Three-photon Rabi model with a Kerr term: fifth level of a sector

A doublet (σz = ±1, σ₊ = σ₋† = |↑⟩⟨↓|) couples to an untruncated oscillator a. In units of a's quantum,
H = a†a + 2.5σz + 0.5a†²a² + 0.05(a³ + a†³)(σ₊ + σ₋).
Enclose the fifth-lowest eigenvalue E among the states that H connects to |0,↓⟩ (no quanta).

Bounds are rounded outwards (lower ones down, upper ones up). Gaps and percentage errors come from the printed numbers.

a³σ₊ annihilates |0,↓⟩, and a†³σ₊ and a†³σ₋ alternately generate |0,↓⟩, |3,↑⟩, |6,↓⟩, |9,↑⟩, |12,↓⟩, …. In this chain d(n) = ⟨n|H|n⟩ and β(n) = ⟨n−1|H|n⟩², counting sites from 0.
|6j,↓⟩: d(2j) = 6j − 2.5 + 0.5(6j)(6j−1) = 18j² + 3j − 2.5, β(2j) = 0.0025(6j)(6j−1)(6j−2).
|6j+3,↑⟩: d(2j+1) = (6j+3) + 2.5 + 0.5(6j+3)(6j+2) = 18j² + 21j + 8.5, β(2j+1) = 0.0025(6j+3)(6j+2)(6j+1).
Thus d = −2.5, 8.5, 18.5, 47.5, 75.5, 122.5, 168.5, 233.5, … and β = 0, 0.015, 0.3, 1.26, 3.3, 6.825, 12.24, 19.95, ….

For any weight q > 0, a link can lower the energy by at most qψ(n)² + (β/q)ψ(n−1)², by a completed square. So H ≥ diag R, with R(n) = d(n) − q(n) − β(n+1)/q(n+1) and q(0) = 0. For the tail, q(2j) = 0.2(6j)(6j−1) and q(2j+1) = 0.2(6j+3)(6j+2) give
R(2j) = 18j² + 3j − 2.5 − 0.2(6j)(6j−1) − 0.0125(6j+1) = 10.8j² + 4.125j − 2.5125,
R(2j+1) = 18j² + 21j + 8.5 − 0.2(6j+3)(6j+2) − 0.0125(6j+4) = 10.8j² + 14.925j + 7.25.
Beyond site 7, R(n) ≥ R(8) = 186.7875 ≥ x = 75.472, so there the pivots of H − x, eliminated inwards by p(n) = d(n) − x − β(n+1)/p(n+1), are at least q(n). From q(8) = 110.4, rounding down:
p(7): 158.028 − 30.36/110.4 → 157.753
p(6): 93.028 − 19.95/157.753 → 92.901
p(5): 47.028 − 12.24/92.901 → 46.896
p(4): 0.028 − 6.825/46.896 → −0.118
p(3): −27.972 + 3.3/0.118 → −0.006
p(2): −56.972 + 1.26/0.006 → 153.028
p(1): −66.972 − 0.3/153.028 → −66.974
p(0): −77.972 + 0.015/66.974 → −77.972
With four negative pivots, Sylvester's law of inertia allows at most four levels below x, so E ≥ 75.472.

Cutting the chain after site 7 can only raise each level (Ritz). At x = 75.474, rounding up:
p(7): 158.026 → 158.026
p(6): 93.026 − 19.95/158.026 → 92.9
p(5): 47.026 − 12.24/92.9 → 46.895
p(4): 0.026 − 6.825/46.895 → −0.119
p(3): −27.974 + 3.3/0.119 → −0.242
p(2): −56.974 + 1.26/0.242 → −51.767
p(1): −66.974 + 0.3/51.767 → −66.968
p(0): −77.974 + 0.015/66.968 → −77.973
Five are negative, so E < 75.474.

Likewise, with more digits and enough sites to converge, for levels 1 to 6:
level | uncoupled | lower | upper
1 | −2.5 | −2.5014 | −2.5013
2 | 8.5 | 8.4713 | 8.4714
3 | 18.5 | 18.4865 | 18.4866
4 | 47.5 | 47.4256 | 47.4257
5 | 75.5 | 75.4725 | 75.4726
6 | 122.5 | 122.3792 | 122.3793
Levels 2 and 3 stay at least 10.0 apart.

Levels 4 to 6 have the mean spacing D ≈ 37.5. Each row is a separate certificate, whose pivots keep more digits than the worked ones.
last site kept | lower (pivots) | upper (chain cut there) | gap/D | time
4 | 75.45 | 75.62 | 0.0045 | 4 ms
5 | 75.47231 | 75.47294 | 1.7e-5 | 6 ms
6 | 75.4725300 | 75.4725312 | 3.2e-8 | 5 ms
7 | 75.4725305535 | 75.4725305546 | 2.9e-11 | 5 ms

The uncertified eigenvector's largest weight is 99% on |12,↓⟩, with ⟨a†a⟩ ≈ 12.0 and ⟨σz⟩ ≈ −0.985. Second-order perturbation theory about site 4 gives 75.5 + 3.3/28 − 6.825/47 ≈ 75.472644, which is too high by 3.0e-4% of D.